Order of two Bloch levels at M in a tetragonal lattice with space group P4̄2m

A particle in the infinite continuum has H = −∇² + V, with

V = 0.3 C₁ + 0.3 C₂ − 0.8 C₃
C₁ = cos x + cos y
C₂ = cos z
C₃ = sin x sin y sin z

The coordinates are the phases bᵢ·r of the cell's reciprocal basis, so ∇² = ∂x² + ∂y² + 1.5∂z², with energies in units of ħ²b₁²/2m. Reciprocal vectors G = (h, j, l) have integer entries, and |G|² = h² + j² + 1.5l².

At Bloch vector k = (1/2, 1/2, 0), sector A is even under (x, y, z) → (−x, y, −z) and (y, x, z). Sector B is even under (−y, −x, z), and odd under (−x, y, −z). Bound their lowest levels, E_A and E_B, and Δ = E_B − E_A.

Bounds are rounded outwards (lower ones down, upper ones up). Percentages, and bounds on Δ for this V, come from the printed numbers.

Term by term V ≥ −(0.3×2 + 0.3×1 + 0.8×1) = −1.7, and subdividing the cell proves V ≥ v = −0.977.

Sector A has symmetrized waves of kinetic energy 0.5, 2, 2, …, of which eleven are needed.

function | kinetic energy t | mean square
f₁ = cos(x/2) cos(y/2) | 0.5 | 1/4
f₂ = cos(x/2) cos(y/2) cos z | 2 | 1/8
f₃ = sin(x/2) sin(y/2) sin z | 2 | 1/8
f₄ = cos(3x/2) cos(y/2) + cos(x/2) cos(3y/2) | 2.5 | 1/2
f₅ = cos(3x/2) cos(y/2) cos z + cos(x/2) cos(3y/2) cos z | 4 | 1/4
f₆ = sin(3x/2) sin(y/2) sin z + sin(x/2) sin(3y/2) sin z | 4 | 1/4
f₇ = sin(3x/2) sin(3y/2) sin z | 6 | 1/8
f₈ = cos(x/2) cos(y/2) cos 2z | 6.5 | 1/8
f₉ = sin(x/2) sin(y/2) sin 2z | 6.5 | 1/8
f₁₀ = sin(3x/2) sin(y/2) sin 2z + sin(x/2) sin(3y/2) sin 2z | 8.5 | 1/4
f₁₁ = sin(3x/2) sin(3y/2) sin 2z | 10.5 | 1/8

C₁f₁ = f₁ + (1/2) f₄
C₂f₁ = f₂
C₃f₁ = (1/4) f₃ + (1/4) f₆ + (1/4) f₇
Vf₁ = 0.3 f₁ + 0.3 f₂ − 0.2 f₃ + 0.15 f₄ − 0.2 f₆ − 0.2 f₇
C₁f₂ = f₂ + (1/2) f₅
C₂f₂ = (1/2) f₁ + (1/2) f₈
C₃f₂ = (1/8) f₉ + (1/8) f₁₀ + (1/8) f₁₁
Vf₂ = 0.15 f₁ + 0.3 f₂ + 0.15 f₅ + 0.15 f₈ − 0.1 f₉ − 0.1 f₁₀ − 0.1 f₁₁

So f₁ has energy θ = 0.5 + 0.3 = 0.8, and squared couplings (after normalization) w₂ = 0.3²/2 = 0.045, w₃ = 0.2²/2 = 0.02, w₄ = 0.15²×2 = 0.045, w₆ = 0.2² = 0.04 and w₇ = 0.2²/2 = 0.02. Orthogonal to f₁ and f₂, H ≥ t + v ≥ 2 − 0.977 = 1.023. So E = 0.646 is a lower bound if the Schur complement of H − E on f₁ and f₂ is nonnegative. Each other function lowers that by at most the product of its couplings over t + v − E, which leaves 1/4 × [[a, b], [b, c]], with
a = 0.154 − 0.02/0.377 − 0.045/0.877 − 0.04/2.377 − 0.02/4.377 ≥ 0.0282
c = 0.827 − 0.0225/2.377 − 0.01625/4.877 − 0.01/6.877 − 0.005/8.877 ≥ 0.8121
b = 0.15
As a > 0 and ac ≥ b², E_A ≥ 0.646. From above, f₁ + u f₂ has energy (0.8 + 0.3 u + 1.15 u²)/(1 + 0.5 u²), and u = −0.2 gives E_A ≤ 0.771.

Sector B starts at t = 0.5, 2, 2, …, of which eleven are needed.

function | t | mean square
g₁ = sin(x/2) sin(y/2) | 0.5 | 1/4
g₂ = sin(x/2) sin(y/2) cos z | 2 | 1/8
g₃ = cos(x/2) cos(y/2) sin z | 2 | 1/8
g₄ = sin(3x/2) sin(y/2) + sin(x/2) sin(3y/2) | 2.5 | 1/2
g₅ = sin(3x/2) sin(y/2) cos z + sin(x/2) sin(3y/2) cos z | 4 | 1/4
g₆ = cos(3x/2) cos(y/2) sin z + cos(x/2) cos(3y/2) sin z | 4 | 1/4
g₇ = cos(3x/2) cos(3y/2) sin z | 6 | 1/8
g₈ = sin(x/2) sin(y/2) cos 2z | 6.5 | 1/8
g₉ = cos(x/2) cos(y/2) sin 2z | 6.5 | 1/8
g₁₀ = cos(3x/2) cos(y/2) sin 2z + cos(x/2) cos(3y/2) sin 2z | 8.5 | 1/4
g₁₁ = cos(3x/2) cos(3y/2) sin 2z | 10.5 | 1/8

C₁g₁ = −g₁ + (1/2) g₄
C₂g₁ = g₂
C₃g₁ = (1/4) g₃ − (1/4) g₆ + (1/4) g₇
Vg₁ = −0.3 g₁ + 0.3 g₂ − 0.2 g₃ + 0.15 g₄ + 0.2 g₆ − 0.2 g₇
C₁g₂ = −g₂ + (1/2) g₅
C₂g₂ = (1/2) g₁ + (1/2) g₈
C₃g₂ = (1/8) g₉ − (1/8) g₁₀ + (1/8) g₁₁
Vg₂ = 0.15 g₁ − 0.3 g₂ + 0.15 g₅ + 0.15 g₈ − 0.1 g₉ + 0.1 g₁₀ − 0.1 g₁₁

Here θ = 0.5 − 0.3 = 0.2, and w₂ = 0.3²/2 = 0.045, w₃ = 0.2²/2 = 0.02, w₄ = 0.15²×2 = 0.045, w₆ = 0.2² = 0.04 and w₇ = 0.2²/2 = 0.02. Keeping g₁ and g₂, with E = 0.1 below 2 − 0.977:
a = 0.1 − 0.02/0.923 − 0.045/1.423 − 0.04/2.923 − 0.02/4.923 ≥ 0.0289
c = 0.8 − 0.0225/2.923 − 0.01625/5.423 − 0.01/7.423 − 0.005/9.423 ≥ 0.7874
b = 0.15
As a > 0 and ac ≥ b², E_B ≥ 0.1. From above, g₁ + u g₂ has energy (0.2 + 0.3 u + 0.85 u²)/(1 + 0.5 u²), and u = −0.2 gives E_B ≤ 0.171.

So far −0.671 ≤ Δ ≤ −0.475, which already puts B lower. Now let P project on a sector's n functions of least kinetic energy, listed above or not. Ritz's upper bound ignores the rest. Schur's lower bound keeps the couplings to them, but lowers V to −0.977 among them. Aronszajn's lowers W = V + 0.977 ≥ 0 to WP(PWP)⁻¹PW, and also bounds the second level, which Temple's inequality needs.

sector | n | Ritz (upper) | Schur | Aronszajn | Temple | (upper − best lower)/splitting | time
A | 1 | 0.80 | 0.58 | 0.60 | 0.03 | 35% | 5 ms
A | 3 | 0.750 | 0.666 | 0.674 | 0.611 | 13% | 4 ms
A | 7 | 0.7088 | 0.7043 | 0.7043 | 0.6870 | 0.78% | 5 ms
A | 17 | 0.70520 | 0.70505 | 0.70505 | 0.70391 | 0.026% | 5 ms
A | 38 | 0.70506942 | 0.70506892 | 0.70506892 | 0.70506042 | 8.7×10⁻⁵% | 7 ms
B | 1 | 0.20 | 0.08 | 0.09 | −0.01 | 19% | 5 ms
B | 3 | 0.162 | 0.113 | 0.117 | 0.086 | 7.8% | 4 ms
B | 7 | 0.1333 | 0.1283 | 0.1284 | 0.1175 | 0.85% | 4 ms
B | 17 | 0.129222 | 0.129137 | 0.129139 | 0.128709 | 0.014% | 5 ms
B | 38 | 0.12914524 | 0.12914475 | 0.12914476 | 0.12913985 | 8.3×10⁻⁵% | 8 ms

Hence −0.57592466 ≤ Δ ≤ −0.57592368, and B is lower. Among all the levels at this k (uncertified), E_A is band 4 and E_B is band 1.

First-order perturbation theory gives Δ = −0.6. Second order gives 0.8 − 0.065/1.5 − 0.045/2 − 0.04/3.5 − 0.02/5.5 ≈ 0.7191 for A, which is provably too high, by about 2.4% of |Δ|. For B it gives 0.2 − 0.065/1.5 − 0.045/2 − 0.04/3.5 − 0.02/5.5 ≈ 0.1191, which is provably too low, by about 1.7% of |Δ|.

With λV in place of V, second order predicts Δ ≈ −0.6 λ.

λ | predicted | certified Δ
−1 | 0.600 | [0.575, 0.576]
0.25 | −0.150 | [−0.150, −0.149]
0.5 | −0.300 | [−0.298, −0.297]
1 | −0.600 | [−0.576, −0.575]
2 | −1.20 | [−0.993, −0.992]
4 | −2.40 | [−1.26, −1.25]